Quantum bond vibrations in an acyclic C₁₃H₁₅ skeleton

In a Su–Schrieffer–Heeger model without Coulomb terms, 13 π electrons in all, each of spin ½, move on 13 carbon atoms, bonded along 1–2–3–4–5–6–7–8–9, 5–10–11–12, 10–13. The one-electron matrix h has −t on each of the 12 bonds, and each t is the coordinate of its own untruncated oscillator, with the potential (t − 1)²/κ and the quantum ω. In units of an unstrained bond's hopping, κ = 0.4 and ω = 0.05. Enclose the ground energy E, counted from the free oscillators' zero-point energy.

Bounds are rounded outwards (lower ones down, upper ones up), and both terms of a bond's energy are rounded so as to lower it. The tables' gaps come from the printed numbers.

At t = 1, det(x + h) = x(x² − x − 1)²(x² + x − 1)²(x⁴ − 6x² + 6). The occupied Hückel levels are −2.175, −1.618, −1.618, −1.126, −0.618, −0.618, 0, the last singly, which before rounding give −15.547. A Lewis structure that doubles 2–3, 4–5, 6–7, 8–9, 10–13, 11–12, at t = 1.4, gives E ≤ −6·2.4 = −14.4.

At any geometry the electrons' energy is at least −tr|X|, with X = h − μ, and tr|X| ≤ tr(A + XA⁻¹X)/2 for every matrix A > 0. That is quadratic in the t's, so H lies above a set of softened harmonic oscillators. For μ = 0 and a diagonal A, each atom adds −A/2. A bond gains −ct², with c the mean of 1/A on its two atoms, and its ground energy is −c/(1 − κc) + (ω/2)(√(1 − κc) − 1).
A = 1.8, as in McClelland's bound, gives E ≥ −13·0.9 − 12(0.7143 + 0.003) = −20.3076. Better, take A = 1.3 on the four atoms with one bond, 1.8 on the seven atoms with two bonds and 2.2 on the two atoms with three bonds:
three bonds of type 1–2: c = 155/234, 1 − κc = 86/117, energy −0.9012 − 0.0036
one bond of type 1–3: c = 175/286, 1 − κc = 108/143, energy −0.8102 − 0.0033
four bonds of type 2–2: c = 5/9, 1 − κc = 7/9, energy −0.7143 − 0.003
three bonds of type 2–3: c = 50/99, 1 − κc = 79/99, energy −0.633 − 0.0027
one bond of type 3–3: c = 5/11, 1 − κc = 9/11, energy −0.5556 − 0.0024
So E ≥ −(4·1.3 + 7·1.8 + 2·2.2)/2 − 3·0.9048 − 1·0.8135 − 4·0.7173 − 3·0.6357 − 1·0.558 = −19.9622.

From above, relaxing the bonds to t = 1 + κp, with p the bond order, moves the levels to −2.66, −2.04, −2.04, −1.46, −0.89, −0.85, 0, at an elastic cost of 2.185. From the unrounded levels, that determinant gives E ≤ −17.712, and mixing in states with one phonon and one electron–hole pair gives E ≤ −17.725 (20 ms). The tables give upper minus lower bound relative to the upper bound's gain over Hückel, here 2.178. The choice A = |X|, with μ at the Fermi level, makes the inequality exact at one geometry, but here μ lies on the half-filled level, so |X| is singular. The first two rows are worked above, and the last bound is a separate certificate with a full matrix A.
A | E ≥ | gap
a number | −20.3076 | 119%
by number of bonds | −19.9622 | 103%
optimized (5 ms) | −17.870 | 6.7%

The optimized A leaves frequencies of 0.42, 0.46, 0.49, 0.51, 0.52, 0.81, 0.85, 0.85, 0.87, 0.88, 0.89, 0.90 times ω. Against the determinant it loses 0.158, 43% of that in the potential's minimum and 57% in zero-point energy, while the phonon admixture gains 0.013. Uncertified:
bonds | relaxed t | mean t in the lower bound
1–2, 8–9 | 1.35 | 1.35
2–3, 7–8 | 1.19 | 1.19
3–4, 6–7 | 1.30 | 1.29
4–5, 5–6 | 1.22 | 1.22
5–10 | 1.16 | 1.16
10–11 | 1.14 | 1.14
10–13 | 1.33 | 1.33
11–12 | 1.37 | 1.37

one change | range of relaxed t | E ≥, optimized A | E ≤ | gap
ω = 0.03 | as above | −17.833 | −17.720 | 5.2%
ω = 0.3 | as above | −18.216 | −17.781 | 19%
ω = 0.5 | as above | −18.445 | −17.816 | 28%
ω = 1 | as above | −18.964 | −17.885 | 46%
κ = 0.1 | 1.04 to 1.09 | −16.147 | −16.088 | 11%
κ = 0.2 | 1.08 to 1.18 | −16.722 | −16.632 | 8.3%
κ = 0.3 | 1.11 to 1.28 | −17.296 | −17.178 | 7.2%
κ = 1.2 | 1.34 to 2.15 | −22.555 | −22.172 | 5.8%
κ = 1.5 | 1.40 to 2.45 | −24.360 | −23.864 | 6.0%